Bounds on the magnetization curve of the spin-3/2 Heisenberg antiferromagnet on the breathing kagome lattice, J = (1, 2/3)

Spins 3/2 sit on the infinite breathing kagome lattice. Its 2D cell has three sites (A1 to A3), and A2(1,−1) is A2 shifted by (1,−1) cells. Each cell's six bonds form two symmetry classes:
class 1, J₁ = 1: A1–A2, A1–A3, A2–A3 (making triangles)
class 2, J₂ = 2/3: A1–A2(1,−1), A1–A3(0,−1), A2–A3(−1,0) (making triangles)
H = Σ J Sᵢ·Sⱼ − h Σ Sᶻᵢ counts each bond once, with ħ = 1. Bound the ground-state energy per site e at every h ≥ 0, and the field h* at which all spins become polarized.

Decimal bounds and ranges are rounded outwards (lower ends down, upper ends up). Gaps come from the rounded bounds.

Let c₁, c₂ be the mean of ⟨S·S⟩ over each class, and m that of ⟨Sᶻ⟩. Then e = c₁ + (2/3)c₂ − hm. A piece with total spin T has Tᶻ ≤ T, so any rising line under its levels, plotted against T, is an operator inequality in Tᶻ. Averaged over the piece's symmetry copies, it holds for these means in any state. S₁, S₂, … are a piece's spins as listed, and a sum of spins shares its letter with its quantum number.

The bond A1–A2 has levels −15/4, −11/4, −3/4, 9/4 at T = 0, 1, 2, 3, so c₁ ≥ max[−15/4, 2m − 15/4, 4m − 19/4, 6m − 27/4].
The bond A1–A2(1,−1) likewise gives c₂ ≥ max[−15/4, 2m − 15/4, 4m − 19/4, 6m − 27/4].
(a) On the triangle {A1, A2, A3}, T = S₁+S₂+S₃ gives S₁·S₂ + S₁·S₃ + S₂·S₃ = (1/2)T(T+1) − 45/8. Its lowest level for each T is −21/4, −15/4, −5/4, 9/4, 27/4 at T = 1/2, 3/2, 5/2, 7/2, 9/2, and Tᶻ averages to 3m. So
  3c₁ ≥ max[−21/4, (9/2)m − 6, (15/2)m − 15/2, (21/2)m − 10, (27/2)m − 27/2].
(b) The triangle {A1, A3(0,−1), A2(1,−1)} has the levels of (a), and Tᶻ averages to 3m. So
  3c₂ ≥ max[−21/4, (9/2)m − 6, (15/2)m − 15/2, (21/2)m − 10, (27/2)m − 27/2].

Minimizing e under these, with c₁ ≤ 9/4, c₂ ≤ 9/4 and |m| ≤ 3/2, gives a broken line:
h | optimal c₁, c₂ | optimal m | e ≥
0 to 5/2 | −7/4, −7/4 | 1/6 | −35/12 − (1/6)h
5/2 to 25/6 | −5/4, −5/4 | 1/2 | −25/12 − (1/2)h
25/6 to 35/6 | −5/12, −5/12 | 5/6 | −25/36 − (5/6)h
35/6 to 15/2 | 3/4, 3/4 | 7/6 | 5/4 − (7/6)h
above 15/2 | 9/4, 9/4 | 3/2 | 15/4 − (3/2)h
As e is concave in h, and its slope is at least −3/2, only the corners need proof, each by a positive combination of the inequalities:
  h = 0: e = c₁ + (2/3)c₂ ≥ −7/4 − 7/6 = −35/12
  h = 5/2: e = (1/2)(2c₁ − 3m) + (1/3)(2c₂ − 3m) ≥ −2 − 4/3 = −10/3
  h = 25/6: e = (1/2)(2c₁ − 5m) + (1/3)(2c₂ − 5m) ≥ −5/2 − 5/3 = −25/6
  h = 35/6: e = (1/2)(2c₁ − 7m) + (1/3)(2c₂ − 7m) ≥ −10/3 − 20/9 = −50/9
  h = 15/2: e = (1/2)(2c₁ − 9m) + (1/3)(2c₂ − 9m) ≥ −9/2 − 3 = −15/2

Trial states give upper bounds. In the cone state the spins have azimuth 0° at A1, 120° at A2, 240° at A3 in every cell, and one polar angle θ. So e ≤ −(15/8) sin²θ + (15/4) cos²θ − (3/2)h cos θ, which is least at cos θ = (2/15)h, up to 1.
State 1 has all spins up: c₁ = 9/4, c₂ = 9/4 and m = 3/2, so e ≤ 15/4 − (3/2)h.

The pieces are added one at a time below. Gaps are relative to 1.875, the size of the trial energy at h = 0. The last column is what the inequalities allow once e is at most the trial energy, before that is rounded.
h | e ≥ from bonds | with (a) | with (b) | e ≤ | gap | m over its saturated value
0 | −6.250 | −4.250 | −2.917 | −1.875 (cone) | 56% | ≤ 0.37
2 | −6.250 | −4.362 | −3.250 | −2.275 (cone) | 52% | ≤ 0.58
4 | −6.584 | −5.084 | −4.084 | −3.475 (cone) | 32% | 0.09 to 0.76
6 | −7.584 | −6.362 | −5.750 | −5.475 (cone) | 15% | 0.47 to 0.90

Above h = 15/2 the lower bound equals the polarized state's energy, so h* ≤ 15/2 = 7.5. The cone is lower than that state up to h = 15/2. So h* = 15/2 exactly.